A donor in a prolate valley

The masses along x, y and z are 1, 1 and 2. In effective atomic units H = ½p_x² + ½p_y² + 0.25p_z² − 1/r. Enclose E, the second level with L_z = m = 2 and odd parity under z → −z, in the 3D continuum.

Bounds are rounded outwards (lower ones down, upper ones up). Gaps and percentages come from the printed numbers.

Lowering every inverse mass to 0.5 leaves a Coulomb level with n = 5, so E ≥ −1/(2·0.5·5²) ≥ −0.04000.

To prove E ≥ ε, show that H − ε has at most one negative eigenvalue. For a share t of the kinetic energy, write H − ε = [t(p² + λ²)/2 − 1/r] + W. The bracket is diagonal in the Sturmians, which are Coulomb functions with the common exponent λ and ⟨1/r⟩ = 1. Its entries are tλn − 1, with n = radial nodes + ℓ + 1, so only the first few are negative. W is a sum of squares ‖Xψ‖². Projecting each Xψ on a few Sturmians can only lower it, and leaves a finite matrix (Bazley–Fox).

Take t = 0.5, λ = 0.33 and ε = −0.02723, so that W = 0.25(p_x² + p_y²) + 0.000005. Drop the last term, which is positive. Let c₁ to c₉ be ψ's coefficients on (nℓ) = 4f, 5f, 6f, 6h, 7f, 7h, 8f, 8h, 8k. The bracket is nonnegative on all others, and on these it gives
  −0.34c₁² − 0.175c₂² − 0.01c₃² − 0.01c₄² + 0.155c₅² + 0.155c₆² + 0.32c₇² + 0.32c₈² + 0.32c₉².
Projected on n ≤ 7, the term in p_x² + p_y² adds
  0.2194(c₁ + 0.3453c₂ − (3/128)c₃ + (21√5/128)c₄ − 0.04992c₅ + 0.1236c₆ − 0.02365c₇ + 0.04500c₈)²
  + 0.2417(c₂ + (22√2/75)c₃ − 0.01687c₄ − 0.1446c₅ + 0.3578c₆ − 0.06851c₇ + 0.1303c₈)²
  + 0.2420(c₃ − (√5/55)c₄ + (√30/20)c₅ − (√15/220)c₆ − (√330/110)c₇ + 0.3142c₈)²
  + 0.2379(c₄ + (7√3/111)c₆ − 0.07038c₈ + 0.5095c₉)²
  + 0.1513(c₅ − (√2/22)c₆ + (2√11/11)c₇ − (√13/22)c₈)²
  + 0.1022(c₆ + (√26/13)c₈ − 0.1296c₉)²
  + 0.08250(c₇)²
  + 0.08250(c₈)²
  + 0.08250(c₉)².
The sum has the diagonal −0.121, 0.0929, 0.274, 0.258, 0.330, 0.295, 0.465, 0.452, 0.466. Eliminating c₉ down to c₁ gives the pivots 0.466, 0.451, 0.463, 0.289, 0.314, 0.221, 0.238, 0.023, −0.320. With only one negative pivot, E ≥ −0.02723.

Now every square is projected on n ≤ N + 1 and ℓ ≤ max ℓ + 1. The upper bound is Rayleigh–Ritz's on n ≤ N, with its own λ, and both are checked in interval arithmetic.
N | max ℓ | functions | λ | t | lower | upper | gap/binding | seconds, given λ
5 | 4 | 2 | 0.3 | 0.5 | −0.0265 | −0.0239 | 0.10 | 0.02
6 | 5 | 4 | 0.3 | 0.49 | −0.02563 | −0.02419 | 0.058 | 0.02
8 | 7 | 9 | 0.3 | 0.49 | −0.025008 | −0.024901 | 0.0043 | 0.02
10 | 9 | 16 | 0.3 | 0.49 | −0.0249615 | −0.0249499 | 4.6e-4 | 0.02
13 | 12 | 30 | 0.4 | 0.31 | −0.024954797 | −0.02495457 | 9.1e-6 | 0.03
17 | 13 | 54 | 0.4 | 0.31 | −0.0249547289 | −0.0249547214 | 3.0e-7 | 0.03
The binding energy obeys 0.0249547214 ≤ −E ≤ 0.0249547289, and relative gaps use its lower end. The earlier lower bounds fall short of the best upper one by 60% (heaviest mass) and 9.1% (the worked projection).

At N = 10 and ε = −0.0249615, W = 0.255(p_x² + p_y²) + 0.005p_z² + 0.0029115. Without the term in p_x² + p_y², the bound is −0.041; without p_z², the bound is −0.02512.

Keeping only the lowest angular momenta, at N = 10 and the same λ, with t searched afresh:
max ℓ | its weight in ψ at N = 17 (uncertified) | lower | upper
3 | 0.9495 | −0.0268 | −0.02399
5 | 0.0476 | −0.025018 | −0.024863
7 | 0.0028 | −0.0249628 | −0.0249471

The best Ritz function's moments (uncertified) are ⟨1/r⟩ ≈ 0.0499, ⟨x² + y²⟩ ≈ 496, ⟨z²⟩ ≈ 215, ⟨p_x² + p_y²⟩ ≈ 0.0346 and ⟨p_z²⟩ ≈ 0.0307.

Other levels, bounded the same way:
sector | level | lower | upper | level − E ≥ | ≤
m = 0, even in z | 1 | −0.620761 | −0.620710 | −0.595807 | −0.595755
m = 0, odd in z | 1 | −0.185558 | −0.185557 | −0.160604 | −0.160602
m = 1, even in z | 1 | −0.141712 | −0.141700 | −0.116758 | −0.116745
m = 2, odd in z | 1 | −0.038534 | −0.038533 | −0.013580 | −0.013578

Varying the mass along z:
mass along z | binding at least | at most
0.6 | 0.016752 | 0.016753
1.4 | 0.022317 | 0.022320
2 | 0.024954 | 0.024955
2.8 | 0.027627 | 0.027628